Stability against breakup of a negative biexciton with hole mass 1 and electron mass 50 in a plane

Five point charges move in a continuous plane, with H = Σ pᵢ²/2mᵢ + Σᵢ<ⱼ qᵢqⱼ/rᵢⱼ and ħ = 1. Particles 1 to 5 have charges −1, −1, −1, +1, +1 and masses 50, 50, 50, 1, 1. E is the bottom of the spectrum, at zero total momentum. No exclusion principle is imposed, as if identical particles were bosons or all had different internal states. Labels such as 14 name groups of particles. Is there a bound state, and by how much?

All bounds are rounded outwards (lower ones down, upper ones up). Percentages come from the printed numbers and, except the first trial function's, are rounded down.

By the HVZ theorem the continuum starts at the lowest breakup into two fragments. A trial energy proves binding only against lower bounds on those. A fragment with no attraction counts as 0, and a pair with attraction −g/r and ν = 1/mᵢ + 1/mⱼ has −2g²/ν. Triples are bounded below by a verified local energy (Barta) or by their pairs, and quadruples by a splitting into triples. Upper bounds come from Gaussians or from their own breakups. Rounded outwards:
14, 15, 24, 25, 34, 35: g = 1, ν = 1.02, energy [−1.9608, −1.9607]
124, 125, 134, 135, 234, 235: [−2.5589, −2.5501], at least 30% below its pair 14
145, 245, 345: [−2.2104, −2.1943], at least 11% below its pair 14
1234, 1235: [−3.8327, −2.5501]
1245, 1345, 2345: [−6.2409, −4.8503]

The breakups, up to symmetry, are:
fragments | their charges | energy
1245 + 3 | 0, −1 | [−6.2409, −4.8503]
124 + 35 | −1, 0 | [−4.5197, −4.5108]
1234 + 5 | −2, +1 | [−3.8327, −2.5501]
145 + 23 | +1, −2 | [−2.2104, −2.1943]
123 + 45 | −3, +2 | 0
The lowest is 1245 + 3.

A first trial function is exp(−Σ aᵢⱼrᵢⱼ²), with a₁₄ = a₁₅ = a₂₄ = a₂₅ = a₃₄ = a₃₅ = 0.41 and the rest zero. Its kinetic energy is Σaν ≈ (6 × 0.41 × 1.02) ≈ 2.51. Each ⟨1/r⟩ is √(2π/Ω), where Ω is the pair's resistance in a network of conductances aᵢⱼ: Ω₁₂ = Ω₁₃ = Ω₂₃ = 2.439, Ω₁₄ = Ω₁₅ = Ω₂₄ = Ω₂₅ = Ω₃₄ = Ω₃₅ = 1.626, Ω₄₅ = 1.626. The potential energy is 3 × 1.605 − 6 × 1.966 + 1.966 ≈ −5.02. The total, about −2.51, is 60% short of −6.2409.

Sums of such Gaussians, symmetrized and with every aᵢⱼ locally optimized as a random search adds terms, under a growing cap on their widths, give in ball arithmetic the upper bounds U. Margins are relative, and rounded down.
Gaussians | U | margin below −6.2409 | below −4.8503 (no proof) | seconds
1 | −4.06 | −35.0% | −16.3% | 0.03
4 | −5.36 | −14.2% | 10.5% | 0.3
12 | −5.76 | −7.71% | 18.7% | 1
35 | −5.8401 | −6.43% | 20.4% | 2.7
100 | −5.8533 | −6.22% | 20.6% | 10
300 | −5.8549 | −6.19% | 20.7% | 69

The best U is 1.0 below the fragments' own upper bound, but two upper bounds prove nothing. Binding stays unproved until 1245 + 3 can be shown to lie above −5.8549. A separate splitting of H into triples gives E ≥ −10.054, so the binding energy is at most 5.21.

In the last trial state (⟨1/r⟩ is rounded so as to raise the energy, and ⟨r⟩ is uncertified):
pairs | qᵢqⱼ | ⟨1/r⟩ | ⟨r⟩ | ⟨r⟩ of the pair alone
12, 13, 23 | +1 | 1.9515 | 0.589 | –
14, 15, 24, 25, 34, 35 | −1 | 3.3025 | 0.543 | 0.510
45 | +1 | 2.2507 | 0.682 | –